A gap from dropping squares of the density: 4 electrons in 4 orbitals of the cyanomethyl anion

The cyanomethyl anion (C₂H₂N⁻, SMILES N#C[CH2-], with its heavy atoms numbered from the left). Its heavy atoms lie in the xy plane. Bond lengths in Å: N–C2 1.18; C2–C3 1.35. We keep 4 electrons in 4 localized RHF/cc-pVDZ orbitals, and freeze the other 18. Filled in the mean field: 1 = πz(N–C2), 2 = π(N–C2). Empty: 3 = πz*(N–C2), 4 = π*(N–C2–C3).
H = Σ h_pq E_pq + ½ Σ (pq|rs) (E_pq E_rs − δ_qr E_ps), where E_pq = a†_p↑ a_q↑ + a†_p↓ a_q↓. It is defined by these rounded integrals, in millihartree, with h_pq = h_qp and (pq|rs) = (qp|rs) = (rs|pq). Any others are small, and are set to zero.
h11 = −1667, h22 = −1699, h33 = −1260, h44 = −1076, h13 = −152, h24 = −124
(11|11) = 515, (11|22) = 483, (11|33) = 519, (11|44) = 445, (22|22) = 552, (22|33) = 489, (22|44) = 470, (33|33) = 558, (33|44) = 480, (44|44) = 507
(12|12) = 22, (13|13) = 148, (14|14) = 12, (23|23) = 15, (24|24) = 117, (34|34) = 19
(11|13) = 32, (11|24) = 28, (22|13) = 63, (22|24) = 70, (33|13) = 16, (33|24) = 19, (44|13) = −22, (44|24) = −22
(12|14) = 1, (12|23) = 7, (12|34) = 17, (13|24) = 105, (14|23) = 13, (14|34) = −4, (23|34) = 1

The aim is a proved window on the lowest singlet level of one symmetry, with a gap that comes from an operator below H whose levels can be written down. The exact low levels and their states were computed first, by diagonalization. No proof relies on them, but they were used to pose the problem, and help to choose the symmetry, where to start, which bounds to try or keep and when to stop. A ket such as |u2d0⟩ is the normalized, spin-adapted configuration with those occupations n1, n2, …, where u and d are single electrons that raise and lower the running spin by ½ (Condon–Shortley phases, creators in orbital order). Numbers are shown rounded, so 0.00 need not be exactly zero, and bounds are rounded outwards. Any number whose inputs aren't all shown comes from unrounded values, and a list of the lowest or largest may stop within a tie.

Setting up
Every term of H conserves the parity of n2 + n4. E₁ ≤ E₂ ≤ … are the levels of H on the 12 singlet configurations of 4 electrons with n2 + n4 even.
Measure energies from ⟨2200|H|2200⟩ = 2h11 + 2h22 + (11|11) + (22|22) + 4(11|22) − 2(12|12) = −2·1667 − 2·1699 + 515 + 552 + 4·483 − 2·22 = −3777. The mean field of |2200⟩, F_pq = h_pq + Σ_r n_r [(pq|rr) − ½(pr|rq)], has F11 = −208, F22 = −203, F33 = 593 and F44 = 625, with the rest at most 1 in size.
The lowest diagonal energies:
  |2200⟩ at 0
  ⟨u2d0|H|u2d0⟩ = F33 − F11 − (11|33) + 2(13|13) = 593 + 208 − 519 + 2·148 = 578 (πz → πz*)
  ⟨2u0d|H|2u0d⟩ = F44 − F22 − (22|44) + 2(24|24) = 625 + 203 − 470 + 2·117 = 592 (π → π*)
  ⟨2020|H|2020⟩ = 2F33 − 2F22 + (22|22) + (33|33) − 4(22|33) + 2(23|23) = 2·593 + 2·203 + 552 + 558 − 4·489 + 2·15 = 776 (π² → πz*²)
  |udud⟩ at 856

A trial state for E₁
Let ψ be the normalized lowest state in a trial space of selected configurations, with the mean μ (an upper bound), the residual r = (H − μ)ψ and the variance σ² = |r|². Select |2200⟩. Then μ = 0.0 and σ² = 75300. Adding a configuration f, with residual r and Δ = H_ff − μ, should lower μ by the second-order gain √(Δ²/4 + r²) − Δ/2 ≈ r²/Δ. Each addition cancels its share of σ², but brings new residuals.
Candidates to add:
  |2002⟩ (π² → π*²): r = 117, Δ = 1069, gain 13, share 18%
  |uudd⟩ (πz π → πz* π*): r = −159, Δ = 1066, gain 23, share 34%
  |udud⟩: r = −118, Δ = 856, gain 16, share 18%
  |0220⟩ (πz² → πz*²): r = 148, Δ = 895, gain 24, share 29%
Add |2002⟩, |uudd⟩ and |0220⟩, the best three of these for μ. Then μ = −47.4 and σ² = 10300. Choosing by gain gives μ = −47.2, σ² = 11400. If the first level is E and the second is at least β > μ, then ⟨(H − E)(H − β)⟩ ≥ 0 gives Temple's bound E ≥ μ − σ²/(β − μ), whose last term is the loss.

Dropping every square
For any occupations ν, put ρ_pp = n_p − ν_p and, for p < q, ρ_pq = E_pq + E_qp. With a and b running over these pairs, H = c + Σ u_a ρ_a + W, where W = ½ Σ (a|b) ρ_a ρ_b and u_pq = h_pq + Σ_r [ν_r (pq|rr) − ½(pr|rq)]. Any part of W with a positive definite matrix is a sum of squares and can be dropped, as in Onsager's argument.
Take ν from |2200⟩, so that u_pq = F_pq + ½ Σ_r (ν_r − 1)(pr|rq):
  u11 = −208 + ½(515 + 22 − 148 − 12) = −19.5
  u22 = −203 + ½(22 + 552 − 15 − 117) = 18
  u33 = 593 + ½(148 + 15 − 558 − 19) = 386
  u44 = 625 + ½(12 + 117 − 19 − 507) = 426.5
  u24 = 1 + ½(1 + 70 − 1 + 22) = 47
  u13 = 12.5
There W has the mean ½ Σ (pq|pq)⟨ρ_pq²⟩ = 148 + 12 + 15 + 117 = 292, so c = −292. The rounded matrix (a|b) is positive definite, by an exact check, once 0.5 is added to each (pq|pq) with p < q. As ρ_pq² ≤ 4, this shows that W ≥ −½·0.5·4·6 = −6. That leaves the one-electron operator −295 + Σ u_pq E_pq. Rotating the orbitals within each symmetry to diagonalize u turns its diagonal into −19.9, 12.7, 386.4 and 431.8. The lowest fillings in this sector:
  2200, one singlet: −295 − 2·19.9 + 2·12.7 = −309.4
  1210, one singlet: −309.45 + 19.88 + 386.4 = 96.8
  2101, one singlet: −309.4 − 12.7 + 431.8 = 109.7
So E₁ ≥ −310 and E₂ ≥ 96. With β = 96, E₁ ≥ −47.4 − 10300/143 = −120.

Keeping squares within bonds
To keep more, split the orbitals into pieces, and keep back from W some squares within single pieces. Borrow ½ε ρ_pq² for each pair across pieces, with ε the least whole number that makes the rest positive definite given Σ ρ_pp = 0. For such a pair u ρ_pq − ½ε ρ_pq² ≥ −(|u| + ε) m, where m can be n_p + n_q, 2 or 4 − n_p − n_q, and we take these for ν_p + ν_q below, at and above 2. What remains is a sum of independent pieces, whose levels add.
The pieces are (1,3) and (2,4). With nothing kept, ε = 1 and level 2 is β = 64, with three electrons in (1,3) and one electron in (2,4). Each round scans a grid of multiples for each square, and a grid of changes to all of them at once. Each row is the best of one scan.
Changing these multiples of squares, with any others as they were (a negative one is borrowed):
  25(ρ13 − 0.1(ρ33 − ρ11))²: ε = 1, β = 90
  20(ρ24 − 0.4(ρ44 − ρ22))²: ε = 1, β = 92
  25(ρ11 + ρ33)²: ε = 1, β = 89
  10(ρ13 − 0.1(ρ33 − ρ11))², 10(ρ24 − 0.4(ρ44 − ρ22))² and 25(ρ11 + ρ33)²: ε = 1, β = 114
Keep 10(ρ13 − 0.1(ρ33 − ρ11))², 10(ρ24 − 0.4(ρ44 − ρ22))² and 25(ρ11 + ρ33)². Level 2 then has three electrons in (1,3) and one electron in (2,4).
Changing these multiples of squares:
  15(ρ13 − 0.1(ρ33 − ρ11))²: ε = 1, β = 119
  15(ρ24 − 0.4(ρ44 − ρ22))²: ε = 1, β = 121
  10(ρ11 + ρ33)²: ε = 1, β = 99
Keep 15(ρ24 − 0.4(ρ44 − ρ22))². Level 2 then has three electrons in (1,3) and one electron in (2,4). Another round finds nothing worth keeping.
Keeping 10(ρ13 − 0.1(ρ33 − ρ11))² + 15(ρ24 − 0.4(ρ44 − ρ22))² + 25(ρ11 + ρ33)², an exact check allows ε = 1. The pairs across pieces take c to −296 and the u_pp to −18.5, 19, 385 and 425.5. Each piece's levels, for 0, 1, 2, … electrons:
  (1,3): 137; 53, 458; singlets 19, 444, 829 and triplet 404; 420, 825; 870
  (2,4): −28; −3, 425; singlets 24, 481, 883 and triplet 416; 442, 870; 861
The lowest sums that can be a singlet:
  nothing excited: −296 + 19 + 23.65 = −253.35
  three electrons in (1,3) and one electron in (2,4): −296 + 419.9 − 2.8 = 121.1
  the second singlet of (1,3): −296 + 444.17 + 23.65 = 171.8
So E₁ ≥ −254 and E₂ ≥ 121. With β = 121, E₁ ≥ −47.4 − 10300/168 = −109.
Keeping the Coulomb terms was also tried, but no try beats the β = −8.5 of a diagonal bound without them (computed), so it isn't used. Treating the lowest few configurations exactly was also tried, and gives β = 369 in the best try (computed), but the simpler bounds above are kept.

Improving the trial state for E₁
Candidates to add:
  |2u0d⟩: r = 0.086·129 + 0.10·92 + 0.982·1.4 = 22, Δ = 639, gain 0.76, share 5%
  |udud⟩: r = −0.982·118 + 0.1046·206 + 0.134·71 + 0.086·71 = −78.7, Δ = 903, gain 6.8, share 60%
  |u0d2⟩ (πz π² → πz* π*²): r = 0.086·226 + 0.105·122 = 32.2, Δ = 1738, gain 0.60, share 10%
  |0022⟩ (πz² π² → πz*² π*²): r = −0.1046·159.3 − 0.134·117 − 0.08584·148 = −45.05, Δ = 2099, gain 0.97, share 20%
Add |udud⟩ and |0022⟩, the best two of these for the window. Then μ = −55.9 and σ² = 2270. So E₁ ≥ −55.88 − 2266/177 = −68.7. From here, aim for a window of at most 5 on E₁.
Candidates to add:
  |2u0d⟩: r = 27, Δ = 648, gain 1.1, share 32%
  |2020⟩: r = 14.5, Δ = 832, gain 0.25, share 9%
  |u0d2⟩: r = 30.5, Δ = 1747, gain 0.53, share 41%
  |0u2d⟩: r = 16, Δ = 1587, gain 0.16, share 11%
This step's goal is to bring the window on E₁ below 4.6. Steps of one configuration were tried first, but the best falls short of that. Add |2u0d⟩ and |u0d2⟩, the best two of these for the window. Then μ = −57.37 and σ² = 440. So E₁ ≥ −57.367 − 440/178.4 = −59.84.

Result
So E₁ lies in [−59.84, −57.36], a window of 2.48. Diagonalization gives E₁ = −57.871 and E₂ = 373 (computed).
Temple's loss with each β, for the states with σ² = 10270 and 440:
  no squares kept, β = 96: 72 and 2.9
  squares within bonds, β = 121: 61 and 2.5
  the exact E₂, β = 373: 24 and 1.0

A second case: 6 electrons in 5 orbitals of the cyanomethyl anion with the three bonds at C3 in one plane

The cyanomethyl anion (C₂H₂N⁻, SMILES N#C[CH2-], with its heavy atoms numbered from the left), with the three bonds at C3 in one plane. Bond lengths in Å: C2–C3 1.35; C3–H5 1.09. We keep 6 electrons in 5 localized RHF/cc-pVDZ orbitals, and freeze the other 16. Filled in the mean field: 1 = σ(C2–C3), 2 = σ(C3–H5), 3 = π(C2–C3). Empty: 4 = σ*(C3–H5), 5 = σ*(C2–C3).
Now H has these integrals:
h11 = −3076, h22 = −2690, h33 = −2298, h44 = −1877, h55 = −1874, h12 = −140, h13 = −8, h14 = −31, h15 = 213, h23 = −1, h24 = −340, h25 = 68, h34 = 1, h35 = −3, h45 = 45
(11|11) = 746, (11|22) = 391, (11|33) = 486, (11|44) = 415, (11|55) = 688, (22|22) = 675, (22|33) = 421, (22|44) = 631, (22|55) = 429, (33|33) = 472, (33|44) = 429, (33|55) = 493, (44|44) = 640, (44|55) = 457, (55|55) = 694
(12|12) = 13, (13|13) = 56, (14|14) = 18, (15|15) = 145, (23|23) = 30, (24|24) = 150, (25|25) = 21, (34|34) = 20, (35|35) = 28, (45|45) = 26
(11|12) = 2, (11|13) = 1, (11|14) = −10, (11|15) = 22, (11|24) = 97, (11|25) = −36, (11|34) = −1, (11|35) = −2, (11|45) = −4, (22|12) = 21, (22|13) = 2, (22|14) = 29, (22|15) = −77, (22|23) = −1, (22|24) = 3, (22|25) = 2, (22|35) = 2, (22|45) = −8, (33|12) = 10, (33|13) = 3, (33|14) = 2, (33|15) = −54, (33|23) = 1, (33|24) = 89, (33|25) = −11, (33|35) = 1, (33|45) = 4, (44|12) = 15, (44|13) = 3, (44|14) = 21, (44|15) = −90, (44|23) = −1, (44|24) = 7, (44|25) = 3, (44|35) = 2, (44|45) = −1, (55|12) = 3, (55|14) = −8, (55|15) = −4, (55|24) = 113, (55|25) = −26, (55|34) = −1, (55|45) = 4
(12|14) = 13, (12|15) = −13, (12|24) = 9, (12|25) = −11, (12|45) = −13, (13|15) = −3, (13|23) = 18, (13|24) = 1, (13|25) = 1, (13|34) = 12, (13|35) = −18, (13|45) = 1, (14|15) = −6, (14|24) = −3, (14|25) = −11, (14|45) = −18, (15|24) = −36, (15|25) = −7, (15|35) = −3, (15|45) = −8, (23|25) = 1, (23|34) = 20, (23|35) = −12, (24|25) = −6, (24|34) = −1, (24|35) = 1, (24|45) = 9, (25|45) = 19, (34|35) = −9

The aim is a proved window on the lowest singlet level, with a gap that comes from an operator below H whose levels can be written down. Again the exact levels and states were used to pose the problem, and help to choose where to start, which bounds to try or keep and when to stop.

Setting up
E₁ ≤ E₂ ≤ … are the levels of H on the 50 singlet configurations of 6 electrons.
Measure energies from ⟨22200|H|22200⟩ = 2h11 + 2h22 + 2h33 + (11|11) + (22|22) + (33|33) + 4(11|22) + 4(11|33) + 4(22|33) − 2(12|12) − 2(13|13) − 2(23|23) = −2·3076 − 2·2690 − 2·2298 + 746 + 675 + 472 + 4·391 + 4·486 + 4·421 − 2·13 − 2·56 − 2·30 = −9241. The mean field of |22200⟩ has F11 = −645, F22 = −434, F33 = −98, F44 = 885, F55 = 1152, F12 = −115 and F45 = 50, with the rest at most 2 in size.
The lowest diagonal energies:
  |22200⟩ at 0
  ⟨22ud0|H|22ud0⟩ = F44 − F33 − (33|44) + 2(34|34) = 885 + 98 − 429 + 2·20 = 594 (π → σ*(C3–H5))
  ⟨22u0d|H|22u0d⟩ = F55 − F33 − (33|55) + 2(35|35) = 1152 + 98 − 493 + 2·28 = 813 (π → σ*(C2–C3))
  |2u2d0⟩ at 988, |u22d0⟩ at 1151

A trial state for E₁
Select |22200⟩. Then μ = 0.0 and σ² = 50000.
Candidates to add:
  |20220⟩ (σ(C3–H5)² → σ*(C3–H5)²): r = 150, Δ = 1729, gain 13, share 45%
  |uu2dd⟩: r = −43.3, Δ = 2263, gain 0.83, share 4%
  |ud2ud⟩: r = 47, Δ = 2007, gain 1.1, share 4%
  |02202⟩ (σ(C2–C3)² → σ*(C2–C3)²): r = 145, Δ = 2572, gain 8.1, share 42%
Add |20220⟩ and |02202⟩, the best two of these for μ. Then μ = −20.97 and σ² = 6380.

Dropping every square
Take ν from |22200⟩, so that u_pq = F_pq + ½ Σ_r (ν_r − 1)(pr|rq):
  u11 = −645 + ½(746 + 13 + 56 − 18 − 145) = −319
  u22 = −434 + ½(13 + 675 + 30 − 150 − 21) = −160.5
  u33 = −98 + ½(56 + 30 + 472 − 20 − 28) = 157
  u44 = 885 + ½(18 + 150 + 20 − 640 − 26) = 646
  u55 = 1152 + ½(145 + 21 + 28 − 26 − 694) = 889
  u12 = −115 + ½(2 + 21 + 18 + 3 + 7) = −89.5
  u13 = 3.5, u14 = −1, u15 = 9.5, u23 = −0.5, u24 = 7, u25 = −2, u34 = −1, u35 = −0.5, u45 = 38
There W has the mean ½ Σ (pq|pq)⟨ρ_pq²⟩ = 18 + 145 + 150 + 21 + 20 + 28 = 382, so c = −382. The matrix (a|b) is positive definite, by an exact check, so W ≥ 0. That leaves the one-electron operator 263 + Σ u_pq E_pq. Rotating the orbitals to diagonalize u turns its diagonal into −359.4, −120.3, 157.0, 640.3 and 894.9. The lowest fillings in this sector:
  22200, one singlet: 263 − 2·359.36 − 2·120.3 + 2·157.0 = −382.3
  22110, one singlet: −382.3 − 157.03 + 640.27 = 100.9
  22101, one singlet: −382.3 − 157.03 + 894.88 = 355.55
So E₁ ≥ −383 and E₂ ≥ 100. With β = 100, E₁ ≥ −20.97 − 6380/121 = −74.

Keeping squares within bonds
The pieces are (1,5), (2,4) and orbital 3. With nothing kept, ε = 0 and level 2 is β = 56, with three electrons in (2,4) and one electron in orbital 3.
Changing these multiples of squares:
  30(ρ15 − 0.1(ρ55 − ρ11))²: ε = 0, β = 114
  35ρ24²: ε = 0, β = 91
  −100(ρ11 + ρ55)²: ε = 0, β = 56
  50(ρ22 + ρ44)²: ε = 0, β = 106
  25ρ33²: ε = 0, β = 81
  15(ρ15 − 0.1(ρ55 − ρ11))², 15ρ24², 25(ρ11 + ρ55)², 25(ρ22 + ρ44)² and 25ρ33²: ε = 0, β = 150
Keep 15(ρ15 − 0.1(ρ55 − ρ11))², 15ρ24², 25(ρ11 + ρ55)², 25(ρ22 + ρ44)² and 25ρ33². Level 2 then has three electrons in (2,4) and one electron in orbital 3. Another round finds nothing worth keeping.
Keeping 15(ρ15 − 0.1(ρ55 − ρ11))² + 15ρ24² + 25(ρ11 + ρ55)² + 25(ρ22 + ρ44)² + 25ρ33², an exact check allows ε = 0. The pairs across pieces take c to −391 and the u_pp to −226, −70.5, 161, 608 and 851. Each piece's levels, for 0, 1, 2, … electrons:
  (1,5): 553; 266, 1344; singlets 30, 1138, 2187 and triplet 1078; 891, 1969; 1803
  (2,4): 241; 110, 789; singlets 29, 738, 1388 and triplet 678.5; 648, 1327; 1316
  orbital 3: −222; −136; 0
The lowest sums that can be a singlet:
  nothing excited: −391 + 29.5 + 29.2 + 0 = −332.3
  three electrons in (2,4) and one electron in orbital 3: −391 + 29.5 + 647.9 − 136 = 150.4
  the second singlet of (2,4): −391 + 30 + 738 + 0 = 377.0
So E₁ ≥ −333 and E₂ ≥ 150. With β = 150, E₁ ≥ −20.97 − 6380/171 = −58.3.
Keeping the Coulomb terms was also tried, and gives β = 34.5 in the best try (computed), so it isn't used. Treating the lowest few configurations exactly was also tried, and gives β = 514 in the best try (computed), but the simpler bounds above are kept.

Improving the trial state for E₁
Candidates to add:
  |22020⟩: r = 0.995·20 − 0.0853·30 = 17.3, Δ = 1423, gain 0.21, share 5%
  |22002⟩ (π² → σ*(C2–C3)²): r = 0.995·28 − 0.056·56 = 25, Δ = 1771, gain 0.35, share 10%
  |20202⟩: r = 0.995·21 − 0.085·26 − 0.056·13 = 18, Δ = 2888, gain 0.11, share 5%
  |ud220⟩: r = 0.085·146 + 0.995·4.2 = 16.6, Δ = 1990, gain 0.14, share 4%
  |uu2dd⟩ (σ(C2–C3) σ(C3–H5) → σ*(C3–H5) σ*(C2–C3)): r = −0.995·43 + 0.085·62 + 0.056·62 = −34, Δ = 2284, gain 0.51, share 18%
  |ud2ud⟩: r = 0.995·47 − 0.085·10 − 0.056·10 = 45, Δ = 2028, gain 1.0, share 32%
  |ud202⟩: r = 0.995·9.9 + 0.056·147 = 18, Δ = 2434, gain 0.13, share 5%
  |00222⟩: r = −0.085·145 − 0.056·150 = −20.7, Δ = 4338, gain 0.099, share 7%
Add all but |22020⟩ and |ud220⟩, the best six of these for the window. Then μ = −23.1 and σ² = 1300. So E₁ ≥ −23.06 − 1300/173 = −30.6. Choosing by gain gives μ = −23.1, σ² = 1680, E₁ ≥ −32.9. From here, aim for a window of at most 2 on E₁.
The largest |r| are 17 on |22020⟩, 16 on |02220⟩ and 15 on |ud220⟩. Totals above each cut:
  above 10: five configurations, gain 0.60, share 84%
  above 3: nine configurations, gain 0.66, share 96%
  above 2: 14 configurations, gain 0.68, share 99%
This step's goal is to bring the window on E₁ below 1.8. Of the cuts on |r| that were tried (10 and 3), take the highest that meets the goal. Add all above 10, which takes the trial space from nine to 14 configurations. Then μ = −23.67 and σ² = 224. So E₁ ≥ −23.673 − 224/174 = −24.97.

Result
So E₁ lies in [−24.97, −23.67], a window of 1.3. Diagonalization gives E₁ = −23.772 and E₂ = 566 (computed).
Temple's loss with each β, for the states with σ² = 6380 and 224:
  no squares kept, β = 100: 53 and 1.8
  squares within bonds, β = 150: 37 and 1.3
  the exact E₂, β = 566: 11 and 0.38